# Selected configuration interaction with a rigorous bound on everything left out: 4 electrons in 6 orbitals of GaS⁺ at 3.70 Å

GaS⁺, with its nuclei 3.70 Å apart along z. We keep 4 electrons in 6 localized ROHF/def2-TZVP orbitals of the triplet, and freeze the other 42. Filled in the mean field: 1 = s(Ga). Half filled: 2 = py(S), 3 = pz(S). Empty: 4 = py(Ga), 5 = px(Ga), 6 = pz(Ga). The exchange integrals (pq|pq) listed below are rounded up, to keep the repulsion positive.

H = Σ h_pq E_pq + ½ Σ (pq|rs) (E_pq E_rs − δ_qr E_ps), where E_pq = a†_p↑ a_q↑ + a†_p↓ a_q↓. It is defined by these rounded integrals, in units of 10 millihartree, with h_pq = h_qp and (pq|rs) = (qp|rs) = (rs|pq). Any others are zero.
h11 = −141, h22 = −131, h33 = −133, h44 = −105, h55 = −105, h66 = −108, h13 = 2, h16 = −6
(11|11) = 39, (11|22) = 14, (11|33) = 15, (11|44) = 33, (11|55) = 33, (11|66) = 33, (22|22) = 49, (22|33) = 43, (22|44) = 14, (22|55) = 14, (22|66) = 16, (33|33) = 48, (33|44) = 14, (33|55) = 14, (33|66) = 17, (44|44) = 32, (44|55) = 28, (44|66) = 28, (55|55) = 32, (55|66) = 28, (66|66) = 32
(13|13) = 1, (14|14) = 7, (15|15) = 7, (16|16) = 7, (23|23) = 3, (24|24) = 1, (36|36) = 2, (45|45) = 2, (46|46) = 2, (56|56) = 2
(11|13) = 1, (11|36) = −2, (22|13) = −1, (22|16) = 3, (22|24) = −1, (22|36) = 4, (33|13) = −2, (33|16) = 3, (33|24) = −1, (33|36) = 4, (44|13) = 1, (44|36) = −2, (55|13) = 1, (55|36) = −2, (66|13) = 1, (66|36) = −2
(13|16) = −1

Proved bounds are rounded outwards, and the gaps between them come from the printed numbers. Means, estimates and other approximate numbers below are rounded one at a time, so a list of them can miss its exact total in the last digit, and one that shows as zero may just be small.

Let E be the lowest energy of 4 electrons with total spin 1. Diagonalizing H among a few configurations gives an upper bound, and second-order perturbation theory estimates what the others add. The aim is to turn that estimate into a lower bound, without using any matrix element between two of the others. Write n1 = E_11, T12 = E_12 + E_21 and so on.

## A cheap bound that depends only on the occupations

Let δn = n − (2, 1, 1, 0, 0, 0), and let X_pq be δn_p for p = q and T_pq for p < q. Let W = ½ Σ (pq|rs) X_pq X_rs, summed over p ≤ q and r ≤ s. Then H − W is a one-electron operator, which is h plus the mean field's Hartree potential, less its Hartree energy and the self-interaction ½ Σ (pr|rq) E_pq:
H − W = −433 − 64.5 δn1 − 37.5 δn2 − 39 δn3 − 33 δn4 − 32.5 δn5 − 31.5 δn6 + 1.5 T13 − 1.5 T24 + 3.5 T36
Completing the square on each T in W leaves a screened repulsion between the δn alone. Rounded, with its diagonal lowered until an exact Cholesky factorization shows that W − W′ is a sum of squares, it is
W′ = 17 δn1² + 18 δn2² + 16.5 δn3² + 13.5 δn4² + 13.5 δn5² + 13.5 δn6² + 19 δn1 δn2 + 21 δn1 δn3 + 30 δn1 δn4 + 30 δn1 δn5 + 30 δn1 δn6 + 32 δn2 δn3 + 19 δn2 δn4 + 19 δn2 δn5 + 21 δn2 δn6 + 20 δn3 δn4 + 20 δn3 δn5 + 23 δn3 δn6 + 25 δn4 δn5 + 25 δn4 δn6 + 25 δn5 δn6
Squaring a_p ± a_q and its adjoint shows that ±T_pq is at most n_p + n_q, at most 4 − n_p − n_q, and so at most 2. Bound each T in H − W by the first of these if the mean field puts fewer than two electrons in p and q, by the second if it puts more, and otherwise by 2. Then H ≥ M, where
M = −439.5 − 63 δn1 − 39 δn2 − 41 δn3 − 34.5 δn4 − 32.5 δn5 − 35 δn6 + W′

From here on, write the occupations in a row, and measure energies from that of the mean-field determinant 211000, which is −410. M is −29.5 there, so it is a poor bound by itself. But it is positive for most occupations, and only eleven of the 75 ways to occupy the orbitals with this spin have M ≤ 0:
211000: −29.5, 210100: −13, 210010: −11, 210001: −16.5, 201100: −12.5, 201010: −10.5, 201001: −15, 111100: −0.5, 111001: −1, 102100: −1, 102001: −0.5

## Completing the square on the coupling

Let P project on some chosen occupations, with all their spin couplings, and Q on the rest. Take an energy L below the M of all the rest, and let D = Q (M − L) Q and C = Q H P. Then
H − L = (D + C)† D⁻¹ (D + C) + Q (H − M) Q + [P (H − L) P − C† D⁻¹ C].
The first two terms are nonnegative, so E ≥ L whenever the small matrix in brackets is. That matrix is second-order perturbation theory, with M in its denominators in place of the true energies. In each round below, the matrix in brackets was checked to be positive in exact arithmetic, and the upper bound, which is the lowest eigenvalue of PHP rounded up, was checked too. We stop if the two bounds differ by less than 1 millihartree plus 12% of the upper bound's size. Start with P as the occupations just listed.

## Round 1

P has 15 states. The upper bound is −0.06, and the highest L that works is −4.32. The lowest eigenvector x of the matrix in brackets has its main weights of about 1.00 on 211000.
For the main occupations outside P, the table shows the length v of the part of Hx that has them, the mean energy H̄ of that part, and how much it lowers the energy of x in perturbation theory and in the bound. The table has up to ten of them, those for which its last column is largest.

| occupations | v | H̄ | M | v²/(H̄ − L) | v²/(M − L) |
| --- | --- | --- | --- | --- | --- |
| 200101 | 0.17 | 98.0 | 16.5 | 0.00 | 0.00 |
| 101101 | 0.14 | 63.9 | 9 | 0.00 | 0.00 |
| 012001 | 0.97 | 84.0 | 39.5 | 0.01 | 0.02 |
| 011200 | 6.99 | 63.0 | 29.5 | 0.73 | 1.44 |
| 011020 | 6.99 | 64.0 | 33.5 | 0.72 | 1.29 |
| 011002 | 6.97 | 66.0 | 28.5 | 0.69 | 1.48 |
| 010201 | 0.17 | 90.0 | 34.5 | 0.00 | 0.00 |
| 010021 | 0.17 | 91.0 | 38.5 | 0.00 | 0.00 |
| 001120 | 0.23 | 90.0 | 40.5 | 0.00 | 0.00 |
| 001102 | 0.23 | 88.0 | 31.5 | 0.00 | 0.00 |

Summed over everything outside P, with unrounded values, the energy of x is lowered by about 2.15 in perturbation theory and by 4.25 in the bound.
In the table, the difference is largest for 011200, 011020 and 011002, so move those into P.

## Round 2

P has 18 states. The upper bound is −2.14, and the highest L that works is −2.24. The lowest eigenvector x of the matrix in brackets has its main weights of about 0.97 on 211000.

Summed over everything outside P, with unrounded values, the energy of x is lowered by about 0.04 in perturbation theory and by 0.10 in the bound.
The two bounds are now close, so stop here.

## Result

So −412.24 ≤ E ≤ −412.14 is proved for this Hamiltonian. The window is 0.10 wide (about 1.0 millihartree), against the 2.14 by which the upper bound lies below the mean-field determinant. Diagonalizing in floating point gives E ≈ −412.18, which isn't part of the proof.

# The same method for one C–C π bond and one C–H σ bond of the molecule C=C=CSO

The molecule C₃H₄OS (SMILES C=C=CSO, with its heavy atoms numbered from the left). Bond lengths in Å: C1–C2 1.30; C1–H6 1.08. We keep 4 electrons in 5 localized RHF/6-31G orbitals, and freeze the other 42. Filled in the mean field: 1 = σ(C1–H6), 2 = π(C1–C2). Empty: 3 = π*(C1–C2), 4 = σ*(C1–H6), 5 = outer p(C1). Outer orbitals lie beyond the valence shells. The exchange integrals (pq|pq) listed below are rounded up, to keep the repulsion positive.

H = Σ h_pq E_pq + ½ Σ (pq|rs) (E_pq E_rs − δ_qr E_ps), where E_pq = a†_p↑ a_q↑ + a†_p↓ a_q↓. It is defined by these rounded integrals, in millihartree, with h_pq = h_qp and (pq|rs) = (qp|rs) = (rs|pq). Any others are zero.
h11 = −2121, h22 = −1601, h33 = −1280, h44 = −1213, h55 = −767, h12 = 1, h13 = −1, h14 = −144, h15 = −2, h23 = −192, h24 = 1, h25 = 197, h34 = 2, h35 = 106
(11|11) = 683, (11|22) = 379, (11|33) = 395, (11|44) = 638, (11|55) = 405, (22|22) = 456, (22|33) = 470, (22|44) = 373, (22|55) = 395, (33|33) = 510, (33|44) = 389, (33|55) = 406, (44|44) = 646, (44|55) = 402, (55|55) = 419
(12|12) = 20, (13|13) = 25, (14|14) = 157, (15|15) = 12, (23|23) = 139, (24|24) = 13, (25|25) = 58, (34|34) = 18, (35|35) = 67, (45|45) = 15
(11|13) = 1, (11|14) = 4, (11|15) = 1, (11|23) = 107, (11|24) = −1, (11|25) = −64, (11|35) = −75, (22|14) = 76, (22|23) = −1, (22|25) = −74, (22|35) = −38, (33|14) = 86, (33|23) = −15, (33|25) = −94, (33|35) = −38, (44|14) = −15, (44|15) = 1, (44|23) = 104, (44|24) = −1, (44|25) = −71, (44|35) = −82, (55|12) = −1, (55|13) = −1, (55|14) = 79, (55|23) = 77, (55|25) = −64, (55|35) = −69, (55|45) = 1
(12|13) = 21, (12|15) = −4, (12|23) = −1, (12|24) = 14, (12|34) = 16, (12|45) = −13, (13|15) = −5, (13|23) = −1, (13|24) = 15, (13|34) = 18, (13|45) = −16, (14|23) = 36, (14|25) = −44, (14|35) = −47, (14|45) = 1, (15|24) = −7, (15|34) = −9, (15|35) = −1, (15|45) = 7, (23|25) = −14, (23|35) = −71, (23|45) = 1, (24|34) = 14, (24|45) = −11, (25|35) = 40, (34|45) = −13

Let E be the lowest energy of 4 electrons with total spin 0.

## A cheap bound that depends only on the occupations

Let δn = n − (2, 2, 0, 0, 0), and let X_pq be δn_p for p = q and T_pq for p < q. Let W = ½ Σ (pq|rs) X_pq X_rs, summed over p ≤ q and r ≤ s. Then H − W is a one-electron operator, which is h plus the mean field's Hartree potential, less its Hartree energy and the self-interaction ½ Σ (pr|rq) E_pq:
H − W = −5233 − 445.5 δn1 − 274 δn2 + 70.5 δn3 + 384.5 δn4 + 547.5 δn5 + 1.5 T12 + 1.5 T13 + 2 T14 − T15 − 9.5 T23 − 0.5 T24 + 33 T25 + 2 T34 − 50.5 T35 − 0.5 T45
Completing the square on each T in W leaves a screened repulsion between the δn alone. Rounded, with its diagonal lowered until an exact Cholesky factorization shows that W − W′ is a sum of squares, it is
W′ = 255 δn1² + 175 δn2² + 165.5 δn3² + 219.5 δn4² + 157 δn5² + 318 δn1 δn2 + 321 δn1 δn3 + 454 δn1 δn4 + 300 δn1 δn5 + 335 δn2 δn3 + 310 δn2 δn4 + 316 δn2 δn5 + 311 δn3 δn4 + 312 δn3 δn5 + 297 δn4 δn5
Squaring a_p ± a_q and its adjoint shows that ±T_pq is at most n_p + n_q, at most 4 − n_p − n_q, and so at most 2. Bound each T in H − W by the first of these if the mean field puts fewer than two electrons in p and q, by the second if it puts more, and otherwise by 2. Then H ≥ M, where
M = −5328 − 444 δn1 − 272.5 δn2 + 18 δn3 + 382 δn4 + 496.5 δn5 + W′

From here on, write the occupations in a row, and measure energies from that of the mean-field determinant 22000, which is −4829. M is −499 there, so it is a poor bound by itself. But it is positive for most occupations, and only two of the 45 ways to occupy the orbitals with this spin have M ≤ 0:
22000: −499, 21100: −203

## Completing the square on the coupling

In each round below, the matrix in brackets was checked to be positive in exact arithmetic, and the upper bound, which is the lowest eigenvalue of PHP rounded up, was checked too. Start with P as the occupations just listed.

## Round 1

P has two states. The upper bound is 0.0, and the highest L that works is −119.5. The lowest eigenvector x of the matrix in brackets has its main weights of about 1.00 on 22000.

| occupations | v | H̄ | M | v²/(H̄ − L) | v²/(M − L) |
| --- | --- | --- | --- | --- | --- |
| 20200 | 139.1 | 750 | 104 | 22.3 | 86.6 |
| 20101 | 19.3 | 1259 | 593 | 0.3 | 0.5 |
| 20020 | 12.9 | 1728 | 1148 | 0.1 | 0.1 |
| 20002 | 57.7 | 1751 | 1103 | 1.8 | 2.7 |
| 11110 | 62.6 | 1427 | 641.5 | 2.5 | 5.1 |
| 11011 | 81.6 | 1898 | 1137.5 | 3.3 | 5.3 |
| 02200 | 25.2 | 1635 | 823 | 0.4 | 0.7 |
| 02101 | 7.1 | 2042 | 1316 | 0.0 | 0.0 |
| 02020 | 157.0 | 1769 | 1235 | 13.1 | 18.2 |
| 02002 | 12.0 | 2432 | 1830 | 0.1 | 0.1 |

Summed over everything outside P, with unrounded values, the energy of x is lowered by about 43.7 in perturbation theory and by 119.4 in the bound.
In the table, the difference is largest for 20200, so move that into P.

## Round 2

P has three states. The upper bound is −24.9, and the highest L that works is −57.2. The lowest eigenvector x of the matrix in brackets has its main weights of about 0.97 on 22000 and 0.03 on 20200.

| occupations | v | H̄ | M | v²/(H̄ − L) | v²/(M − L) |
| --- | --- | --- | --- | --- | --- |
| 21001 | 16.3 | 891 | 286 | 0.3 | 0.8 |
| 20020 | 9.6 | 1728 | 1148 | 0.1 | 0.1 |
| 20002 | 45.3 | 1751 | 1103 | 1.1 | 1.8 |
| 11110 | 55.5 | 1362 | 641.5 | 2.2 | 4.4 |
| 11011 | 80.4 | 1898 | 1137.5 | 3.3 | 5.4 |
| 10111 | 15.2 | 2263 | 1442.5 | 0.1 | 0.2 |
| 02200 | 21.3 | 1635 | 823 | 0.3 | 0.5 |
| 02020 | 154.6 | 1769 | 1235 | 13.1 | 18.5 |
| 02002 | 11.8 | 2432 | 1830 | 0.1 | 0.1 |
| 00220 | 27.1 | 2519 | 1830 | 0.3 | 0.4 |

Summed over everything outside P, with unrounded values, the energy of x is lowered by about 20.8 in perturbation theory and by 32.2 in the bound.
In the table, the difference is largest for 11110, 11011 and 02020, so move those into P.

## Round 3

P has eight states. The upper bound is −42.9, and the highest L that works is −47.7. The lowest eigenvector x of the matrix in brackets has its main weights of about 0.96 on 22000 and 0.03 on 20200.

Summed over everything outside P, with unrounded values, the energy of x is lowered by about 2.8 in perturbation theory and by 4.9 in the bound.
The two bounds are now close, so stop here.

## Result

So −4876.7 ≤ E ≤ −4871.9 is proved for this Hamiltonian. The window is 4.8 millihartree wide, against the 42.9 by which the upper bound lies below the mean-field determinant. Diagonalizing in floating point gives E ≈ −4874.6, which isn't part of the proof.